First hole band in a continuum model of twisted bilayer MoS₂ at 1.5°

Take a moiré period of 12.1 nm and a mass of 0.55 mₑ, rounded so that a wave p = (h, j), in reciprocal vectors 60° apart, costs 25|p|² = 25(h² + hj + j²) meV. Summing over g = (1, 0), (−1, 1), (0, −1), and with illustrative couplings, one valley's holes see −10 Σ cos(g·r + 50°) in layer 1 and −10 Σ cos(g·r − 50°) in layer 2. Tunnelling out of layer 2 multiplies by −6 Σ exp(iq·r), over q = (−1/3, −1/3), (2/3, −1/3), (−1/3, 2/3). Bloch vector k has p = k + G + K in layer 1 and k + G − K in layer 2, with K = (1/3, 1/3). G is any reciprocal vector. With bands E₁(k) ≤ E₂(k) ≤ …, bound the first one's width W and the gap Δ = min E₂ − max E₁, and test whether the band is topological.

Bounds not marked as approximate are rounded outwards (lower ones down, upper ones up), scaled squared distances up and margins down. Percentages and bounds on W and Δ come from the printed numbers.

The potential is at least −19.3 and the tunnelling at most 18 in norm, so H ≥ 25|p|² − 37.3. Using that on the waves beyond a cutoff, in the Schur complement, gives a lower matrix to set against Ritz's. At Γ and ±K, combine each wave with its turns by 120°, which takes (1, 0) to (−1, 1), and by 240°, weighted by 1, ωᵐ and ω²ᵐ, with ω = exp(2πi/3). H conserves this rotation index m, and the waves with |p|² ≤ 1/3 give these small matrices:

k | m | layer: diagonal entry | size of coupling | lowest level ≤ | with more waves
Γ | 0 | 1: 25/3 − 10 cos 50° ≈ 1.91; 2: 25/3 − 10 cos 50° ≈ 1.91 | 12 | −10.09 | [−14.58, −14.57]
Γ | 1 | 1: 25/3 − 10 cos 170° ≈ 18.181; 2: 25/3 − 10 cos 170° ≈ 18.181 | 6 | 12.19 | [2.53, 2.54]
Γ | 2 | 1: 25/3 − 10 cos 290° ≈ 4.913; 2: 25/3 − 10 cos 290° ≈ 4.913 | 6 | −1.08 | [−2.47, −2.46]
K | 0 | 1: 25/3 − 10 cos 50° ≈ 1.91; 2: 0 | 6√3 | −9.48 | [−15.70, −15.69]
K | 1 | 1: 25/3 − 10 cos 290° ≈ 4.913 | – | 4.92 | [0.50, 0.51]
K | 2 | 1: 25/3 − 10 cos 170° ≈ 18.181 | – | 18.19 | [4.93, 4.94]

Inversion with the layers swapped gives −K the levels of K, with the same m. In the whole zone |k| ≤ 1/√3, and one lower matrix serves for all levels below 2 if the omitted waves lie higher:

waves | omitted waves at least | upper − lower for E₁ and E₂ at the corners
24 | 25(√(13/3) − 1/√3)² − 37.3 ≈ 19 | up to about 2.2
42 | 25(√(19/3) − 1/√3)² − 37.3 ≈ 57 | up to about 0.048
72 | 25(√(31/3) − 1/√3)² − 37.3 ≈ 137 | up to about 0.00031

The symmetry k → −k, the rotations and a mirror with complex conjugation leave 1/12 of the zone, a triangle with corners Γ = (0, 0), M = (1/2, 0) and K = (1/3, 1/3). Cut it into cells, and let μ ≤ E₁ be the lower matrix's least eigenvalue. For any point c, μ − 25|k − c|² is concave in k, so its least value at the corners bounds the whole cell. With rounded entries, four triangles give E₁ ≥ −16.19:

corners | μ there | c | 25 × squared distance to c | least difference
Γ, (1/4, 0), (1/6, 1/6) | −14.58, −15.12, −15.24 | (0.12, 0.1) | 0.91, 0.35, 0.25 | −15.49
(1/6, 1/6), (1/3, 1/12), K | −15.24, −15.47, −15.70 | (0.29, 0.25) | 0.82, 0.57, 0.32 | −16.06
(1/4, 0), M, (1/6, 1/6) | −15.12, −15.58, −15.24 | (0.36, 0.07) | 0.62, 0.37, 0.71 | −15.95
(1/3, 1/12), M, K | −15.47, −15.58, −15.70 | (0.41, 0.18) | 0.57, 0.61, 0.45 | −16.19

From above, freeze each cell's lowest state at its centre. Its energy is convex in k, so the corners prove E₁ ≤ −14.02:

corners | frozen state's energy there
Γ, (1/4, 0), (1/12, 1/12) | −14.02, −14.63, −14.71
(1/12, 1/12), (1/4, 0), (1/6, 1/6) | −14.59, −14.89, −15.04
(1/6, 1/6), M, K | −14.68, −14.87, −15.08
(1/4, 0), M, (1/6, 1/6) | −14.90, −14.99, −14.79

E₂ is bounded from below like E₁, after adding to the lower matrix a large multiple of the projector on the centre's lowest state, which has rank one. Conversely, E₁ ≤ −15.69155 at K, E₁ ≥ −14.57466 at Γ and E₂ ≤ −2.46995 at Γ, so Δ ≤ 12.10471 and W ≥ 1.11689. The slack is the distance to that, as a share of it. Now bisect the worst cell repeatedly, each half keeping its parent's bound if that is better. Here the corner values and distances aren't rounded.

triangles, at most | min E₁ ≥ | max E₁ ≤ | min E₂ ≥ | W ≤ | slack | time
4 | −16.16 | −14.02 | −2.77 | 2.14 | 92% | 0.2 s
16 | −15.716 | −14.574 | −2.471 | 1.142 | 2.2% | 0.7 s
64 | −15.69166 | −14.57434 | −2.47006 | 1.11732 | 0.038% | 1.5 s

So 1.11689 ≤ W ≤ 1.11732 and 12.10428 ≤ Δ ≤ 12.10471 meV. The band is isolated, with Δ/W ≥ 10, and has m = 0, 0 and 0 at Γ, K and −K. Up to sign, their sum is the Chern number modulo 3, so that is a multiple of 3, perhaps zero.

As the tunnelling varies from its 6 meV, these are the lowest state's m and the least margin by which it lies below the next:

tunnelling | Γ | K | −K
2 | 0, by 6.9 | 0, by 8.9 | 0, by 8.9
5 | 0, by 10 | 0, by 14 | 0, by 14
12 | 0, by 18 | 0, by 22 | 0, by 22
30 | 0, by 29 | 0, by 31 | 0, by 31